A wire network of eight cells at flux 1/8 per square

· 1 2 3
4 5 6 6
4 7 8 ·

Equal digits mark the unit squares of one cell, and thin wires follow the cells' outlines. With f = 1/8 flux quanta per square, bound the lowest eigenvalue λ of (−i d/ds − a)², where a is the vector potential along a wire and junctions are Kirchhoff. In a superconductor, λ sets the Little–Parks shift of Tc.

Bounds are rounded outwards (lower ones down, upper ones up). Percentages come from the printed bounds.

From the picture's lower left corner, the junctions are at A(2, 3), B(3, 3), C(1, 2), D(2, 2), E(3, 2), F(4, 2), G(1, 1), H(2, 1), I(3, 1), J(1, 0), K(2, 0). A ring of length P whose flux is δ from an integer costs at least (2πδ/P)². Share out each wire's kinetic energy among rings:

cells enclosed | wires | P | flux | level | share | share×level ≥
3 | BE BF EF | 4 | 1/8 | π²/256 | 1/5 | 0.0077
4 | CG CJ GJ | 6 | 1/4 | π²/144 | 3/10 | 0.0205
8 | HI HK IK | 4 | 1/8 | π²/256 | 1/10 | 0.0038
1, 2 | AB AC BE CD DE | 6 | 1/4 | π²/144 | 1/5 | 0.0137
4, 7 | CG CJ GH HK JK | 8 | 3/8 | 9π²/1024 | 1/5 | 0.0173
7, 8 | GH GJ HI IK JK | 6 | 1/4 | π²/144 | 3/10 | 0.0205
1, 2, 3 | AB AC BF CD DE EF | 8 | 3/8 | 9π²/1024 | 2/5 | 0.0346
1, 4, 5 | AC AD CJ DH GH GJ | 10 | 1/2 | π²/100 | 1/5 | 0.0197
2, 3, 6 | AB AD BF DH FI HI | 8 | 1/2 | π²/64 | 1/10 | 0.0154
2, 6, 8 | AB AD BE DH EF FI HK IK | 10 | 1/2 | π²/100 | 3/10 | 0.0296
3, 5, 6 | BE BF CD CG DE FI GH HI | 10 | 1/2 | π²/100 | 1/5 | 0.0197
3, 6, 8 | BE BF DE DH FI HK IK | 10 | 1/2 | π²/100 | 1/10 | 0.0098
4, 5, 7 | CD CJ DH HK JK | 8 | 1/2 | π²/64 | 1/10 | 0.0154
4, 7, 8 | CG CJ GH HI IK JK | 10 | 1/2 | π²/100 | 1/10 | 0.0098
5, 6, 7 | CD CG DE EF FI GJ HI HK JK | 10 | 1/2 | π²/100 | 1/10 | 0.0098
1, 4, 5, 7 | AC AD CJ DH HK JK | 10 | 5/8 | 9π²/1600 | 1/10 | 0.0055
1, 5, 7, 8 | AC AD CG DH GJ HI IK JK | 10 | 1/2 | π²/100 | 1/10 | 0.0098

No wire's shares may exceed 1 in all, and each wire collects share×level from every ring through it. The phase θ is for later.

wire | cells beside it | ℓ | θ = 2πf∫x dy | share used | cost per probability
AB | 2 | 1 | 0 | 1 | 0.0137 + 0.0346 + 0.0154 + 0.0296 = 0.0933
AC | 1 | 2 | −π/4 | 1 | 0.0137 + 0.0346 + 0.0197 + 0.0055 + 0.0098 = 0.0833
AD | 1, 2 | 1 | −π/2 | 4/5 | 0.0197 + 0.0154 + 0.0296 + 0.0055 + 0.0098 = 0.0800
BE | 2, 3 | 1 | −3π/4 | 1 | 0.0077 + 0.0137 + 0.0296 + 0.0197 + 0.0098 = 0.0805
BF | 3 | 2 | −π | 1 | 0.0077 + 0.0346 + 0.0154 + 0.0197 + 0.0098 = 0.0872
CD | 1, 5 | 1 | 0 | 1 | 0.0137 + 0.0346 + 0.0197 + 0.0154 + 0.0098 = 0.0932
CG | 4, 5 | 1 | −π/4 | 1 | 0.0205 + 0.0173 + 0.0197 + 0.0098 + 0.0098 + 0.0098 = 0.0869
CJ | 4 | 4 | 0 | 1 | 0.0205 + 0.0173 + 0.0197 + 0.0154 + 0.0098 + 0.0055 = 0.0882
DE | 2, 6 | 1 | 0 | 1 | 0.0137 + 0.0346 + 0.0197 + 0.0098 + 0.0098 = 0.0876
DH | 5, 6 | 1 | −π/2 | 1 | 0.0197 + 0.0154 + 0.0296 + 0.0098 + 0.0154 + 0.0055 + 0.0098 = 0.1052
EF | 3, 6 | 1 | 0 | 1 | 0.0077 + 0.0346 + 0.0296 + 0.0098 = 0.0817
FI | 6 | 2 | −π | 4/5 | 0.0154 + 0.0296 + 0.0197 + 0.0098 + 0.0098 = 0.0843
GH | 5, 7 | 1 | 0 | 1 | 0.0173 + 0.0205 + 0.0197 + 0.0197 + 0.0098 = 0.0870
GJ | 4, 7 | 1 | −π/4 | 1 | 0.0205 + 0.0205 + 0.0197 + 0.0098 + 0.0098 = 0.0803
HI | 6, 8 | 1 | 0 | 1 | 0.0038 + 0.0205 + 0.0154 + 0.0197 + 0.0098 + 0.0098 + 0.0098 = 0.0888
HK | 7, 8 | 1 | −π/2 | 1 | 0.0038 + 0.0173 + 0.0296 + 0.0098 + 0.0154 + 0.0098 + 0.0055 = 0.0912
IK | 8 | 2 | −3π/4 | 1 | 0.0038 + 0.0205 + 0.0296 + 0.0098 + 0.0098 + 0.0098 = 0.0833
JK | 7 | 1 | 0 | 1 | 0.0173 + 0.0205 + 0.0154 + 0.0098 + 0.0098 + 0.0055 + 0.0098 = 0.0881

The cheapest wire bounds the whole, so λ ≥ 0.0800, set by AD. From above, London's trial state has constant modulus. If its phase winds (0, 0, 0, 0, 0, 0, 0, 0) times around the cells, its loop currents 2πj obey Kirchhoff's equations, with lengths as resistances and winding − flux as the source:

4j₁ − j₂ − j₅ = −1/8
−j₁ + 4j₂ − j₃ − j₆ = −1/8
−j₂ + 4j₃ − j₆ = −1/8
6j₄ − j₅ − j₇ = −1/4
−j₁ − j₄ + 4j₅ − j₆ − j₇ = −1/8
−j₂ − j₃ − j₅ + 6j₆ − j₈ = −1/4
−j₄ − j₅ + 4j₇ − j₈ = −1/8
−j₆ − j₇ + 4j₈ = −1/8

Thus j ≈ (−0.0880, −0.1009, −0.0833, −0.0800, −0.1260, −0.1074, −0.1038, −0.0840), and Σj×(right side) ≈ 0.1201. Times 4π², over the total length 25, this gives λ ≤ 0.1897. The windings (0, 0, 0, 0, 0, 1, 0, 0) give the next-lowest value, 0.1934.

Solving on each wire gives an exact count. The levels below k² number Σ⌊kℓ/π⌋ plus the negative pivots of the Hermitian matrix with diagonal Σ cot kℓ and off-diagonals −Σexp(iθ)/sin kℓ.

Here every kℓ is below π, so only the pivots count.

k | pivots, A to K | count
0.4006 | 5.69, 4.54, 5.23, 6.07, 3.99, 1.19, 4.69, 3.95, 1.84, 1.49, 0.0072 | 0
0.4007 | 5.69, 4.53, 5.23, 6.07, 3.99, 1.19, 4.69, 3.95, 1.83, 1.48, −0.00098 | 1

The count gives 0.160480 ≤ λ ≤ 0.160561. The rings reach 50% of that upper bound, and London's exceeds it by 18%.

The three methods at this and other fields:

flux f | rings' bound, best shares | λ | London's bound | windings
1/20 | 0.0186 | 0.0299 to 0.0300 | 0.0304 | (0, 0, 0, 0, 0, 0, 0, 0)
1/10 | 0.0651 | 0.114 to 0.115 | 0.122 | (0, 0, 0, 0, 0, 0, 0, 0)
1/8 | 0.0837 | 0.160480 to 0.160561 | 0.190 | (0, 0, 0, 0, 0, 0, 0, 0)
1/5 | 0.0981 | 0.223 to 0.224 | 0.248 | (0, 0, 0, 1, 0, 1, 0, 0)
3/10 | 0.123 | 0.272 to 0.273 | 0.382 | (0, 0, 0, 1, 0, 1, 0, 0)
2/5 | 0.0756 | 0.250 to 0.251 | 0.435 | (0, 1, 0, 1, 0, 1, 1, 0)
1/2 | 0.136 | 0.233 to 0.234 | 0.432 | (0, 1, 0, 1, 1, 1, 0, 1)